Combining N-representability conditions on a budget: the valence electrons of BC at 2.90 Å

BC, with its nuclei 2.90 Å apart along z. We keep 7 electrons in 8 localized ROHF/cc-pVDZ orbitals of the quartet, and freeze the other 4. Filled in the mean field: 1 = s(B), 2 = s(C). Half filled: 3 = pz(B), 4 = px(C), 5 = py(C). Empty: 6 = px(B), 7 = py(B), 8 = pz(C).

H = Σ h_pq E_pq + ½ Σ (pq|rs)(E_pq E_rs − δ_qr E_ps), where E_pq = a_p†a_q + b_p†b_q, and a and b annihilate up and down electrons. Our bounds are for this finite model, defined by these rounded integrals, with h_pq = h_qp, (pq|rs) = (qp|rs) = (rs|pq) and all others zero. Repulsion integrals under 5 were replaced by their mean field. All energies are in millihartree.
h11 = −2085, h22 = −2815, h33 = −1916, h44 = −2443, h55 = −2443, h66 = −1825, h77 = −1825, h88 = −2464, h12 = −24, h13 = −160, h18 = 8, h23 = 30, h28 = 111, h38 = 169, h46 = 30, h57 = 30
(11|11) = 461, (11|22) = 184, (11|33) = 422, (11|44) = 180, (11|55) = 180, (11|66) = 453, (11|77) = 453, (11|88) = 217, (22|22) = 569, (22|33) = 217, (22|44) = 549, (22|55) = 549, (22|66) = 178, (22|77) = 178, (22|88) = 545, (33|33) = 418, (33|44) = 210, (33|55) = 210, (33|66) = 400, (33|77) = 400, (33|88) = 249, (44|44) = 570, (44|55) = 512, (44|66) = 175, (44|77) = 174, (44|88) = 509, (55|55) = 570, (55|66) = 174, (55|77) = 175, (55|88) = 509, (66|66) = 480, (66|77) = 431, (66|88) = 208, (77|77) = 480, (77|88) = 208, (88|88) = 566
(13|13) = 88, (16|16) = 95, (17|17) = 95, (18|18) = 12, (23|23) = 14, (24|24) = 113, (25|25) = 113, (28|28) = 108, (36|36) = 22, (37|37) = 22, (38|38) = 46, (45|45) = 29, (48|48) = 28, (58|58) = 28, (67|67) = 25
(11|13) = −5, (11|18) = 27, (11|23) = 25, (11|28) = −23, (11|38) = 73, (11|46) = 11, (11|57) = 11, (22|13) = 43, (22|18) = −18, (22|23) = −32, (22|28) = −11, (22|38) = −88, (22|46) = −23, (22|57) = −23, (33|18) = 19, (33|23) = 22, (33|28) = −22, (33|38) = 61, (33|46) = 8, (33|57) = 8, (44|13) = 40, (44|18) = −16, (44|23) = −31, (44|28) = −12, (44|38) = −80, (44|46) = −25, (44|57) = −21, (55|13) = 40, (55|18) = −16, (55|23) = −31, (55|28) = −12, (55|38) = −80, (55|46) = −21, (55|57) = −25, (66|13) = −6, (66|18) = 28, (66|23) = 22, (66|28) = −21, (66|38) = 69, (66|46) = 13, (66|57) = 11, (77|13) = −6, (77|18) = 28, (77|23) = 22, (77|28) = −21, (77|38) = 69, (77|46) = 11, (77|57) = 13, (88|13) = 45, (88|18) = −15, (88|23) = −24, (88|28) = −18, (88|38) = −82, (88|46) = −19, (88|57) = −19
(12|13) = 7, (12|28) = −9, (13|18) = 22, (13|28) = −10, (13|38) = −9, (16|24) = 6, (16|68) = 10, (17|25) = 6, (17|78) = 10, (18|38) = 13, (23|28) = −30, (23|38) = 15, (24|26) = −7, (24|34) = −10, (25|27) = −7, (25|35) = −10, (28|38) = −9, (34|48) = −7, (35|58) = −7, (36|68) = 7, (37|78) = 7, (38|46) = 8, (38|57) = 8

What is the best lower bound on the energy E of the lowest quartet that we can find, if the conditions that we add to P, Q and G may cost 6000 in all? The variational 2-RDM (two-electron reduced density matrix) lower bound, or bootstrap, is a semidefinite program. Its unknowns are the one- and two-body moments (expectation values), and it minimizes ⟨H⟩ under conditions that the true state meets. The moments that it finds, the minimizer, need not be those of any state. They can be taken real, and averaged over spin rotations and the changes of orbitals' signs that leave H unchanged. For an open shell, averaging over rotations makes the program smaller but the bound weaker. We start with the sum rules ⟨N⟩ = 7, ⟨E_pq N⟩ = 7⟨E_pq⟩ and ⟨S²⟩ = 15/4, and with ⟨O†O⟩ ≥ 0 for every O that removes two electrons (the P condition), adds two (Q) or moves one (G).

For orbital 1, say, α1 = a1†a1, β1 = b1†b1, α1′ = 1 − α1, n1 = E11, q1 = n1 − 1, S1 is its spin, and z1 and s1 project on zero and single occupation. A configuration lists the number of electrons in each orbital. The upper bound comes from a trial state, here the lowest quartet eigenvector, at −10125.954. Its main configurations, with their weights rounded down, are 22111000 58.9%, 22001101 12.5%, 22010011 12.5%, 22101100 2.7%, 22110010 2.7%, 02111200 1.6%. Numbers are computed in floating point unless they are called proved. Proved bounds are rounded outwards. Unproved energies and gains can be off by 1 in their last digit, as we round them so that they add up. Working uses the printed numbers, an expectation value given without working uses the unrounded moments, and a 0 may be a small number rounded.

P, Q and G give −10173.931, which leaves a gap of 47.977. We show a few of the moments, rounded, in units of 10⁻³. We mostly pick ones that differ a lot from the trial state's, or that a test below depends on.
moment | meaning | trial state | minimizer
q4 | excess electrons in px(C) | −157 | −213
q5 | excess electrons in py(C) | −157 | −213
z2 | s(C) empty | 18 | 66
S2·S4 | spin correlation of s(C) and px(C) | 4 | 29
S3·S4 | spin correlation of pz(B) and px(C) | 161 | 71
S3·S5 | spin correlation of pz(B) and py(C) | 161 | 71
E83 | an electron from pz(B) to pz(C) | −235 | −376
Against the trial state, the minimizer changes the terms of H that move no electrons by +68.84. Among the others, it saves most on moving an electron from pz(B) to pz(C) (−38.13), then a pair from s(B) to pz(B) (−11.46).

Erdahl's T1 condition is ⟨O†O + OO†⟩ ≥ 0 for any sum O of products of three annihilators. The three-body terms cancel. T2 is like T1, but for products of a creator followed by two annihilators. The negative eigenvalues of the whole T1 matrix, over spin orbitals, add up to −1559 in those units, with most weight on products of the orbitals 238 (6%), 248 (4%), 258 (4%) and 167 (4%). Those of T2 add up to −7130, led by 2†23 (2%), 1†18 (2%), 1†13 (2%) and 1†23 (2%).

To find the numbered tests, we scan thousands of simple inequalities at the minimizer, and pick a few that it breaks, favouring short ones with a large estimated gain.

(1) W = S1·S2 − 3 S2·S4 vanishes unless s(C) has an unpaired electron. If only orbital 1 has one too, W ≥ −¾, and if only 4 has, W ≥ −¾. If both have, W is −½ in the quartet and ½ ± ½√13 in the doublets. So, rounding down, W ≥ −(11/8) s2.
⟨(11/8) s2 + S1·S2 − 3 S2·S4⟩ = (11/8)(18) + 1 − 3(29) ≈ −61, which is impossible. The trial state gives 12.4.

(2) This tests the spins and occupations of s(C), px(C) and py(C) with the T1 operators u = a2a4b5 and v = a2b4a5, writing (u,v) for ⟨u†v + vu†⟩.
(u,u) = ⟨α2α4β5 + α2′α4′β5′⟩ = ⟨α2′ − α2′α4 − α2′β5 + α4β5⟩ = 75 − 35 − 55 + 90 = 75
(v,v) = ⟨α2β4α5 + α2′β4′α5′⟩ = ⟨α2′ − α2′β4 − α2′α5 + β4α5⟩ = 75 − 55 − 35 + 90 = 75
(u,v) = ⟨−a4†b5†b4a5⟩ = 90
For O = u − v, (O,O) = 75 + 75 − 2(90) = −30, which is impossible. The trial state gives 0.5.

(3) X = β2′ + β4 − α2′ takes integer values, so X(X − 1) ≥ 0.
⟨½X(X − 1)⟩ = ⟨α2′ − α2′β2′ − α2′β4 + β2′β4⟩ = 75 − 66 − 55 + 35 = −11, which is impossible. The trial state gives 6.4.

(4) The spin of px(C) can couple to s(C) only while that holds one electron, and S2·S4 is −¾ in a singlet and ¼ in a triplet. So S2·S4 ≤ ¼ s2.
⟨¼ s2 − S2·S4⟩ = ¼(18) − 29 = −24.5, which is impossible. The trial state gives 0.3.

T2′ extends T2 by letting each of its two squares add its own single annihilators, on any of the same orbitals, to O. Braces limit O to some orbitals. Three sets in braces give the orbitals for each of O's three factors.
A condition's cost is its number of Lagrange multipliers: one for an equation or inequality, and r(r + 1)/2 for each spin block with r rows, which makes 6304 for P, Q and G. Its least eigenvalue is that of its matrix at the current minimizer, in the moments' units, with a row for each distinct product of operators. Its gain is the rise in the bound when we add it and solve again.
These are the candidates, each tried on its own. Some come from the tests. The others are of types drawn at random, with any orbitals picked from many choices for a large estimated gain, at this minimizer or at the one with another candidate added.
condition | cost | least eigenvalue | gain
(a) T1 on {2,4,5} | 37 | −15 | 1.432
(b) (1) for every choice of orbitals | 336 | – | 5.872
(c) T2 on {2,3,8}†{2}{3,4,5,7,8} | 585 | −37 | 10.184
(d) T1 on {2}{1,2,3,4,5,8}{2,3,4,5,6,7,8} | 1536 | −29 | 6.623
(e) T2′ on {1,2,3,8} | 2928 | −61 | 8.762
(f) T1 on {1,2}{3,4,5,6,8}{3,4,5,6,7,8} | 2950 | −30 | 7.521
(g) T2′ on {1,4,5,8}†{1,5,8}{5,6,7} | 3768 | −40 | 2.231
(h) T1 on {1,2,5}{3,4,7,8}{3,5,6,8} | 3870 | −32 | 6.758

Do the gains add? We try some pairs.
conditions | cost | sum of their gains | gain together
(a) and (d) | 1573 | 8.055 | 6.623
(a) and (h) | 3907 | 8.190 | 7.496
(b) and (c) | 921 | 16.056 | 11.928
(b) and (d) | 1872 | 12.495 | 12.021
(b) and (f) | 3286 | 13.393 | 13.193
(c) and (e) | 3513 | 18.946 | 14.648
(c) and (g) | 4353 | 12.415 | 12.063
(c) and (h) | 4455 | 16.942 | 14.639
(d) and (h) | 5406 | 13.381 | 9.107
(e) and (f) | 5878 | 16.283 | 15.861
(e) and (h) | 6798 | 15.520 | 15.415
(f) and (g) | 6718 | 9.752 | 11.306
Of these pairs, (c) and (e) overlap most, by 4.298. (f) and (g) help each other most, by 1.554.

These are all the combinations that fit the budget and leave no room for another candidate.
conditions | cost | sum of their gains | gain together
(a), (b), (c), (d) and (e) | 5422 | 32.873 | 20.223
(a), (b), (c), (d) and (f) | 5444 | 31.632 | 17.272
(a), (b), (c) and (g) | 4726 | 19.719 | 14.239
(a), (b), (c) and (h) | 4828 | 24.246 | 16.612
(a), (b), (d) and (g) | 5677 | 16.158 | 13.770
(a), (b), (d) and (h) | 5779 | 20.685 | 14.665
(a), (c), (d) and (g) | 5926 | 20.470 | 15.790
(a), (e) and (f) | 5915 | 17.715 | 15.861
(c), (d) and (h) | 5991 | 23.565 | 15.928
We keep (a), (b), (c), (d) and (e). Adding up the separate gains would have made the same choice.

The gap is now 27.754. What is still wrong with the minimizer?
moment | meaning | trial state | minimizer
s3 | pz(B) singly occupied | 707 | 536
z1 | s(B) empty | 52 | 90
S1·S7 | spin correlation of s(B) and py(B) | 0 | 21
S3·S4 | spin correlation of pz(B) and px(C) | 161 | 83
E83 | an electron from pz(B) to pz(C) | −235 | −384
Against the trial state, the minimizer changes the terms of H that move no electrons by +53.57. Among the others, it saves most on moving an electron from pz(B) to pz(C) (−34.32).

The negative eigenvalues of T1 add up to −438, led by 167 (11%), 146 (5%), 178 (4%) and 168 (4%). Those of T2 add up to −3171, led by 4†17 (2%), 5†16 (2%), 1†17 (2%) and 1†16 (2%).

(5) The spin of py(B) can couple to s(B) only while that holds one electron. So S1·S7 ≤ ¼ s1.
⟨¼ s1 − S1·S7⟩ = ¼(44) − 21 = −10, which is impossible. The trial state gives 0.6.

(6) While s(B) holds one electron, the other orbitals have spin 1 or 2, to make 3/2 in all. Then S1·S = ½(S² + S1² − (S − S1)²) is 5/4 or −¾. So S1·S ≤ (5/4) s1.
⟨S1·S⟩ = ⟨¾ s1 + S1·S2 + S1·S3 + S1·S4 + S1·S5 + S1·S6 + S1·S7 + S1·S8⟩ = ¾(44) + 1 + 8 + 18 + 15 + 21 + 21 + 1 = 118
⟨(5/4) s1 − S1·S⟩ = (5/4)(44) − 118 = −63, which is impossible. The trial state gives 0.8.

Leaving out each addition in turn would lose 0.000, 2.906, 1.629, 2.103 and 5.111. So T1 on {2,4,5} could now be dropped. For comparison, P, Q and G would leave 36.136 with all of T1 at a cost of 15792, or 11.230 with all of T2′ at a cost of 164856.

For the member of the multiplet with Sz = S, which S₊ annihilates, instead of the average over rotations, P, Q and G alone would cost 18200 and leave an energy gap of 18.028.

For the conditions that we kept, the Lagrange multipliers write H as a constant plus terms with nonnegative expectation values (a sum-of-squares certificate, too long to print). Rounding them and the trial state, checking in exact arithmetic and rounding the result outwards proves −10153.709 ≤ E ≤ −10125.954.
Evaluating the certificate in the trial state shows where the remaining gap is, rounded so as to add up: 5.178 in P, 3.054 in Q, 11.312 in G, 0.215 in (1) for every choice of orbitals, 1.041 in T2 on {2,3,8}†{2}{3,4,5,7,8}, 1.589 in T1 on {2}{1,2,3,4,5,8}{2,3,4,5,6,7,8} and 5.365 in T2′ on {1,2,3,8}. The other condition has under 0.001.